Relaxation rate of a kinetically constrained three-state chain

In equilibrium the sites of an infinite chain independently hold 0, 1 or 2, with probabilities 1/4, 1/2 and 1/4. Site i is redrawn at rate 1 in the surroundings 0·0, 0·1, 0·2, 1·1, 2·1 (the dot is site i), and is frozen otherwise. Bound the generator's gap Δ.

All bounds are rounded outwards (lower ones down, upper ones up). The percentage width comes from the printed bounds.

Minus the generator is H = Σhᵢ, where hᵢ = g(1 − average over site i), and the rate g depends on the context, which is written with a dot for that site. A site with 1 on its right is always mobile, so that string can spread to free any site, and only constants are invariant.

On 2 free sites (in parentheses) between fixed ones, the slowest blocks of H are
0(00,01,02,10,11,12,20,21,22)0 (and 1 more with this spectrum): [[6,−2,−1,−2,0,0,−1,0,0], [−1,5,−1,0,−2,0,0,−1,0], [−1,−2,6,0,0,−2,0,0,−1], [−1,0,0,2,0,0,−1,0,0], [0,−1,0,0,2,0,0,−1,0], [0,0,−1,0,0,2,0,0,−1], [−1,0,0,−2,0,0,3,0,0], [0,−1,0,0,−2,0,0,3,0], [0,0,−1,0,0,−2,0,0,3]]/4, characteristic polynomial x(x − 1)⁴(4x² − 8x + 1)², eigenvalues 0, (2 − √3)/2 (×2), 1 (×4), (2 + √3)/2 (×2)
1(00,01,02,10,11,12,20,21,22)1 (and 1 more with this spectrum): [[3,−2,−1,0,0,0,0,0,0], [−1,5,−1,0,−2,0,0,−1,0], [−1,−2,3,0,0,0,0,0,0], [0,0,0,3,−2,−1,0,0,0], [0,−1,0,−1,4,−1,0,−1,0], [0,0,0,−1,−2,3,0,0,0], [0,0,0,0,0,0,3,−2,−1], [0,−1,0,0,−2,0,−1,5,−1], [0,0,0,0,0,0,−1,−2,3]]/4, characteristic polynomial x(x − 1)⁴(2x² − 4x + 1)², eigenvalues 0, (2 − √2)/2 (×2), 1 (×4), (2 + √2)/2 (×2)

Upper bounds. A test function Σₓe^(ikx)uₓ gives Δ ≤ f/S, its Dirichlet form over its variance, per site. Below, [w] is 1 where the string w occurs and 0 elsewhere. For u = [222] at k = 0, f sums probability × rate × |change|² over one direction of each move that contributes: 0(2→0)22 1/256 × 1/4 × 1; 0(2→1)22 1/256 × 1/2 × 1; 22(2→0)1 1/128 × 1/4 × 1; 22(2→1)1 1/128 × 1/2 × 1. S is the Fourier sum of the covariances at all distances. The best few distinct bounds from each length of string, with k the best multiple of π/2 or π/3 for each u:
u | mean | covariance at distance 0, 1, … | k | S | f | Δ ≤
[0] | 1/4 | 3/16 | 0 | 3/16 | 15/128 | 5/8
[10] | 1/8 | 7/64, −1/64 | π | 9/64 | 1/16 | 4/9
[22] | 1/16 | 15/256, 3/256 | 0 | 21/256 | 9/256 | 3/7
[120] | 1/32 | 31/1024, −1/1024, −1/1024 | π/2 | 33/1024 | 1/64 | 16/33
[222] | 1/64 | 63/4096, 15/4096, 3/4096 | 0 | 99/4096 | 9/1024 | 4/11
Optimizing u on 1, 2, 3, 4, 5 sites (2, 6, 18, 54, 162 parameters, 0.07 s) gives Δ ≤ 5/8, 0.239, 0.156, 0.137, 0.115 at k = 0, π, π, 0, 0.

Lower bounds. Let εₘ be the least nonzero level of m consecutive terms with the worst fixed boundary. Terms more than 1 apart commute, so their products are ≥ 0, and ‖h‖ ≤ 1. Squaring the block and adding its translates, as Knabe did, then gives Δ ≥ (mεₘ − 1)/(m − 1), which no length below makes positive. More flexibly, a semidefinite program makes Σᵢⱼhᵢhⱼ/(m − |i − j|) − γΣhᵢ/m + Y⊗1 − 1⊗Y ≥ 0 on the block, where Y acts on the excited states of m − 1 terms, within each class of strings that they connect. Over all translates Y cancels and only distant products are missing, so H² ≥ γH and Δ ≥ γ.
m | largest matrix | εₘ ≥ | that boundary | unknowns in Y | γ | seconds
2 | 9 | 0.1339 | 0…0 | 15 | fails (≈ −0.67) | 0.01
3 | 27 | 0.0280 | 1…0 | 220 | fails (≈ −0.037) | 0.06
4 | 81 | 0.0251 | 0…0 | 2767 | 0.0112 | 7
5 | 243 | 0.0196 | 0…0 | – | not run | 0.2

What mattered at m = 4. Each version of that inequality is limited by a worst block state (uncertified), whose products at distance 0, 1, … add up to about the best γ, in units of its energy. With Y = 0 it has 12, 48, 38, 2% of its energy on successive terms (averaged over degenerate states), whereas Y forces equal shares.
version | % of its energy in the leading contexts | products by distance | γ
Y = 0 | 0·2: 54, 0·0: 20, 0·1: 12, 1·1: 7, the rest: 7 | 1.000, −1.289, 0.006, 0.0002 | none
no products beyond distance 1 | 0·2: 76, 0·0: 15, 1·1: 5, 2·1: 3, the rest: 1 | 1.000, −1.154 | none
full | 0·2: 85, 0·0: 9, 1·1: 4, 2·1: 2, the rest: <1 | 1.0000, −1.1057, 0.1115, 0.0055 | 0.0112

So 0.0112 ≤ Δ ≤ 0.115, a width of 90% of the upper bound.